One electron on the bare nuclei of H₅PSi (SMILES [SiH3]P)

The 7 nuclei of H₅PSi are fixed by this idealized Z-matrix, in bohr and degrees:
Si1
P2 Si1 4.2
H3 Si1 2.8 P2 108
H4 Si1 2.8 P2 109 H3 −120
H5 Si1 2.8 P2 109 H3 120
H6 P2 2.65 Si1 97 H3 −50
H7 P2 2.65 Si1 97 H3 50
One nonrelativistic electron in ℝ³ has H = −½Δ − Σ Zᵢ/rᵢ in atomic units. We enclose the deepest levels of this ion, H₅PSi³³⁺.

Bounds are rounded outwards (lower ones down, upper ones up). Percentages come from the printed numbers.

Near a nucleus Z, the other 6 attract by Φ + U₁ + U₂ + …, where the multipole Uₗ has the angular mean square (Mₗrˡ)²/(2l+1), so M₁ is the field. Its 1s level should be near e = −Z²/2 − Φ. Distances are shown rounded, but all sums use them unrounded.
Si1: Φ = 15/4.2 + 3×1/2.8 + 2×1/5.23 ≈ 5.025, so e ≈ −103.025. The fields, 0.85 from P2, 0.13 from H3, 0.13 from H4, 0.13 from H5 and 2 more, combine to M₁ = 0.791; M₂ = 0.164 and M₃ = 0.076.
P2: Φ = 14/4.2 + 1/5.72 + 2×1/5.76 + 2×1/2.65 ≈ 4.610, so e ≈ −117.110. The fields, 0.79 from Si1, 0.14 from H6, 0.14 from H7, 0.031 from H3 and 2 more, combine to M₁ = 0.859; M₂ = 0.150 and M₃ = 0.062.

Cutting space into disjoint balls and their exterior, with Neumann conditions, lowers every level. For a nucleus alone in a ball of radius d, the slopes of hydrogen's regular s and p solutions at Zd give floors, in units of Z²: P (d = 1) has its first two levels above −0.501×225 and −0.126×225; Si (d = 1) has its first two levels above −0.501×196 and −0.127×196; H (d = 0.6) has no level under −2.557. In P2's ball the others attract by at most Σ Z/(distance − 1) ≈ 14/3.2 + 1/4.72 + 2×1/4.76 + 2×1/1.65, which rounds up to 6.3. The exterior's potential is harmonic, so it is lowest on some ball's surface. For each ball, here are that attraction, the floors under its first two levels, and the floor under the potential on its surface.
ball | others | first | second | surface
Si1 | 6.9 | −105.1 | −31.8 | −20.9
P2 | 6.3 | −119.1 | −34.7 | −21.3
H6 (the worst H) | 11.2 | −13.8 | – | −12.9
So at most 2 levels lie under ρ = −34.7, set by P2's second level, and the ground energy is at least −119.1, against −578 for the united atom.

With that count, Temple's lower bound lies about σ²/(−34.7 − e) under the energy of a trial function with variance σ². A plain 1s has σ² ≈ M₁²/Z² + 9M₂²/2Z⁴ + 45M₃²/Z⁶. The factor 1 + Σ Uₗ(1/(lZ²) + r/((l+1)Z)), over l ≤ L, cancels those multipoles and gains about 9M₁²/4Z⁴ + 15M₂²/2Z⁶ + 525M₃²/8Z⁸.
Si1: σ² ≈ 0.791²/196 + 0.164²/8537 + 0.076²/167323 ≈ 0.0032, and with every remainder bounded it is at most 0.0032, costing 0.0032/68.3 = 4.7×10⁻⁵. Polarizing gains 3.7×10⁻⁵ + 2.7×10⁻⁸ + 2.6×10⁻¹⁰, and leaves σ² ≤ 3.5×10⁻⁶, 4.7×10⁻⁸, 1.0×10⁻⁸ for L = 1, 2, 3.
P2: σ² ≈ 0.859²/225 + 0.150²/11250 + 0.062²/253125 ≈ 0.0033, and with every remainder bounded it is at most 0.0033, costing 0.0033/82.4 = 4.0×10⁻⁵. Polarizing gains 3.3×10⁻⁵ + 1.5×10⁻⁸ + 9.8×10⁻¹¹, and leaves σ² ≤ 2.2×10⁻⁶, 2.4×10⁻⁸, 7.9×10⁻⁹ for L = 1, 2, 3.

Lehmann's method treats the 2 functions together: if (H−λ)(H−ρ) is negative on the span of m of them, m levels lie between λ and ρ. Terms between sites are bounded by Cauchy–Schwarz. This and Ritz's upper bounds take 0.2 s of interval arithmetic. The table has each level's enclosure without polarization, its widths before rounding as L grows, and the best enclosure.
level | near | L=0 | widths at L=1, 2, 3 | best | width/Φ
1 | P2 | [−117.110270, −117.110229] | 3×10⁻⁸, 3×10⁻¹⁰, 9×10⁻¹¹ | [−117.110262032, −117.110262031] | 2×10⁻⁸%
2 | Si1 | [−103.025157, −103.025109] | 5×10⁻⁸, 7×10⁻¹⁰, 1×10⁻¹⁰ | [−103.025146468, −103.025146467] | 2×10⁻⁸%

To more digits Si1's e is in [−103.0251098, −103.0251097], so level 2 lies between 3.66×10⁻⁵ and 3.68×10⁻⁵ below it. The balls' −119.1 was 1.7% too low.